Bounds on the lowest ²A₁ and ⁴E levels of BeH₃⁴⁺ (tall pyramid, R = 1.25 bohr)

Three electrons move in the continuum around fixed nuclei: H(1), H(2) and H(3) form an equilateral triangle of side R, and Be is 3R/2 from each of them, where R = 1.25. In atomic units Ĥ = h₁ + h₂ + h₃ + 1/r₁₂ + 1/r₁₃ + 1/r₂₃, with h = −∇²/2 − 4/r_Be − 1/r_H(1) − 1/r_H(2) − 1/r_H(3). Energies omit the nuclear repulsion, 3·1/1.25 + 3·4/1.875 = 8.8. The point group is C3v, with Be at (0, 0, 0.74), H(1) at (0.72, 0, −0.99), H(2) at (−0.36, 0.63, −0.99) and H(3) at (−0.36, −0.63, −0.99). In each of the sectors ²A₁ (totally symmetric) and ⁴E (transforming like x), the levels are E₀ ≤ E₁ ≤ …, with each multiplet counted once. Enclose E₀.

Bounds are rounded outwards (lower ones and ρ down, upper ones up). Percentage gaps come from the printed numbers.

The simplest bound unites the centres. With the hydrogen-like g_A = −∇²/2 − 7/r_A, h = (4/7)g_Be + (1/7)g_H(1) + (1/7)g_H(2) + (1/7)g_H(3), so dropping the repulsion and filling each g's shells gives at least −55.125 for doublets (1s² 2s) and −36.75 for quartets (1s 2s 2p). The states of h below −1.25 are counted by the eigenvalues above 1 of its Birman–Schwinger kernel. Expanding that in 2024 Sturmians, with a bound on the rest, shows that eigenvalue number 28 is at most 0.963, so there are only 27: 10×a₁ + 8×e + a₂. Gaussian orbitals |i⟩ approximate those, and 2×e + 3×a₁ more allow for correlation. Bounds on their residuals prove h ≥ Σ eᵢ|i⟩⟨i| − 1.25(1 − P), where P projects on all 34. These are the main ones used below, with their radius about the centre of charge, their mean inverse distance from each kind of centre (which shows where they sit) and their e:

orbital | √⟨r²⟩ | ⟨1/r_Be⟩ | ⟨1/r_H(1)⟩ | e
1a₁ | 0.847 | 3.99 | 0.54 | −9.607
2a₁ | 1.16 | 0.80 | 1.06 | −4.658
1e | 1.36 | 0.94 | 0.64 | −3.630
3a₁ | 1.81 | 1.06 | 0.42 | −3.174
4a₁ | 1.5 | 0.90 | 0.81 | −3.109
2e | 1.7 | 0.70 | 0.78 | −2.767
5a₁ | 2.3 | 0.52 | 0.54 | −2.252
3e | 2.1 | 0.54 | 0.51 | −2.176
1a₂ | 3.1 | 0.37 | 0.36 | −1.391

Without repulsion a configuration has its bare energy, the sum of its e. Bazley's projection restores part of the repulsion: by Cauchy–Schwarz, 1/r₁₂ is at least the operator that is (Q r₁₂ Q)⁻¹ on a set Q of orbital pairs and 0 elsewhere. One use of it is to split Ĥ into pairs, as half the sum of hᵢ + hⱼ + 2/rᵢⱼ. Each term is then above −12.978 (³A₁) as a triplet and −15.147 (¹A₁) as a singlet. That gives (3/4)(−12.978 − 15.147) ≥ −21.094 for doublets, which have on average 3/2 pairs of each kind, and (3/2)(−12.978) ≥ −19.467 for quartets, whose three pairs are all triplets. With the three projected repulsions kept together, a state with an electron outside P is only known to lie above the other two electrons' bound plus that electron's −1.25. That is a ceiling on the bounds, at −17.093 − 1.25 = −18.343 for doublets and −13.596 − 1.25 = −14.846 for quartets. With all pairs in Q, the sectors with the lowest bounds are:

sector | lowest configuration | bare | configurations | E₀ ≥
²A₁ | (1a₁)² 2a₁ | −9.607 − 9.607 − 4.658 = −23.872 | 2471 | −20.447
²E | (1a₁)² 1e | −9.607 − 9.607 − 3.630 = −22.844 | 4360 | −19.308
²A₂ | (1a₁)² 1a₂ | −9.607 − 9.607 − 1.391 = −20.605 | 1899 | ceiling
⁴E | 1a₁ 2a₁ 1e | −9.607 − 4.658 − 3.630 = −17.895 | 1990 | −15.898
⁴A₁ | 1a₁ 2a₁ 3a₁ | −9.607 − 4.658 − 3.174 = −17.439 | 1046 | −15.572
⁴A₂ | 1a₁ (1e)² | −9.607 − 3.630 − 3.630 = −16.867 | 958 | ceiling

The next bare energies in ²A₁ are (1a₁)² 3a₁ at −22.388, (1a₁)² 4a₁ at −22.323 and (1a₁)² 5a₁ at −21.466. The next bare energies in ⁴E are 1a₁ 2a₁ 2e at −17.032, 1a₁ 2a₁ 3e at −16.441 and 1a₁ 1e 3a₁ at −16.411. With Q limited to pairs of the lowest orbitals (33 s in all), the ceiling and the first two levels' bounds are:

orbitals | ²A₁ ceiling | E₀ ≥ | E₁ ≥ | ⁴E ceiling | E₀ ≥ | E₁ ≥
2 | −18.625 | −20.787 | −20.550 | −14.898 | −17.279 | −16.416
4 | −18.622 | −20.783 | −20.547 | −14.898 | −16.416 | −16.025
5 | −18.597 | −20.754 | −20.457 | −14.892 | −16.410 | −16.017
8 | −18.570 | −20.705 | −19.573 | −14.868 | −15.973 | −15.795
13 | −18.565 | −20.691 | −19.161 | −14.863 | −15.945 | −15.284
18 | −18.549 | −20.671 | −19.133 | −14.859 | −15.940 | −15.262
27 | −18.546 | −20.667 | −19.129 | −14.858 | −15.933 | −15.250
30 | −18.521 | −20.634 | −19.087 | −14.854 | −15.920 | −15.243
34 | −18.343 | −20.447 | −18.881 | −14.846 | −15.898 | −15.216

For a normalized ψ of K symmetrized correlated Gaussians, λ = ⟨Ĥ⟩ is an upper bound and r = (Ĥ − λ)ψ is the residual. If λ < ρ ≤ E₁, then (Ĥ − E₀)(Ĥ − ρ) ≥ 0, which gives Temple's E₀ ≥ λ − ‖r‖²/(ρ − λ). Even with half its kinetic energy, h is certified to stay above −19.7. So with T the electrons' kinetic energy and any s > 0, Ĥ + c ≥ (T + s)/2 for c = 59.1 + s/2. Dividing the product by Ĥ + c discounts the residual's short wavelengths, and gives the weighted bound E₀ ≥ λ − μ(ρ + c)/(ρ − λ) for a certified μ ≥ 2⟨r|(T + s)⁻¹|r⟩. Both norms are rounded up far enough to cover the rounding of λ.

²A₁ has ρ = −18.881, s = 20 and c = 69.1:

K | λ | ‖r‖² | μ | Temple's bound | weighted bound | seconds
2 | −19.809 | 121 | 0.672 | −150.2 | −56.175 | 0.3
4 | −20.055 | 83.9 | 0.252 | −91.6 | −30.835 | 0.7
8 | −20.167 | 42.4 | 0.0601 | −53.2 | −22.514 | 1.7
16 | −20.198 | 28.0 | 0.0230 | −41.5 | −21.076 | 4.4
32 | −20.208 | 14.0 | 0.00548 | −30.8 | −20.416 | 18
64 | −20.2108 | 8.53 | 0.00137 | −26.63 | −20.2626 | 71
128 | −20.21134 | 3.99 | 0.000243 | −23.22 | −20.22052 | 270

In the last row ρ − λ = 1.33034, so the weighted bound subtracts 0.000243·50.219/1.33034 ≤ 0.00918.

⁴E has ρ = −15.216, s = 20 and c = 69.1:

K | λ | ‖r‖² | μ | Temple's bound | weighted bound | seconds
2 | −15.445 | 75.6 | 0.507 | −345.6 | −134.743 | 0.3
4 | −15.676 | 55.4 | 0.200 | −136.2 | −39.104 | 0.7
8 | −15.782 | 35.7 | 0.0773 | −78.9 | −23.142 | 1.9
16 | −15.834 | 22.5 | 0.0360 | −52.3 | −18.973 | 5.6
32 | −15.854 | 14.4 | 0.0141 | −38.5 | −17.045 | 19
64 | −15.861 | 8.38 | 0.00428 | −28.9 | −16.219 | 70
128 | −15.863 | 3.95 | 0.00131 | −21.97 | −15.973 | 260

In the last row ρ − λ = 0.647, so the weighted bound subtracts 0.00131·53.884/0.647 ≤ 0.110.

Here are the lower bounds together. In brackets is each one's gap to the best upper bound, relative to the ionization energy (the ion's ground energy, from a separate trial function, less this level's upper bound: −16.874 + 20.211 = 3.337 for ²A₁) and the mean electron repulsion (1.878 for ⁴E).

method | ²A₁ | ⁴E
united centres | −55.125 (1046%) | −36.75 (1112%)
bare | −23.872 (110%) | −17.895 (108%)
pairs | −21.094 (26%) | −19.467 (192%)
Bazley, 34 orbitals | −20.447 (7.1%) | −15.898 (1.9%)
Temple | −23.22 (90%) | −21.97 (325%)
weighted | −20.22052 (0.28%) | −15.973 (5.9%)
E₀ ∈ | [−20.22052, −20.21134] | [−15.898, −15.863]

⁴E − ²A₁ is in [4.31334, 4.35752], and the first row whose bound on ⁴E proves that order is "bare". Adding 8.8 for the centres puts ²A₁ above −11.421, at least 2.676 above separated ground-state Be²⁺ + H + H⁺ + H⁺ (at most −(4 − 5/16)² − 1/2 ≤ −14.097, by a screened 1s² trial function). Adding 8.8 for the centres puts ⁴E above −7.098, at least 1.902 above separated ground-state Be³⁺ + H + H + H⁺ (−8 − 1/2 − 1/2 = −9). The lowest doublet is ²A₁, as the same methods give ²E ≥ −19.308 and at least −18.343 in every other sector. The lowest quartet is ⁴E, as the same methods give ⁴A₁ ≥ −15.572 and at least −14.846 in every other sector. The last trial functions have these means, which are not bounds (Σ runs over the electrons or their pairs, and equivalent centres are averaged):

state | kinetic energy | r₁₂ | Σ1/rᵢⱼ | Σ1/r_Be | Σ1/r_H(1)
²A₁ | 14.968 | 1.46 | 3.390 | 7.996 | 2.194
⁴E | 10.742 | 1.86 | 1.878 | 5.400 | 2.295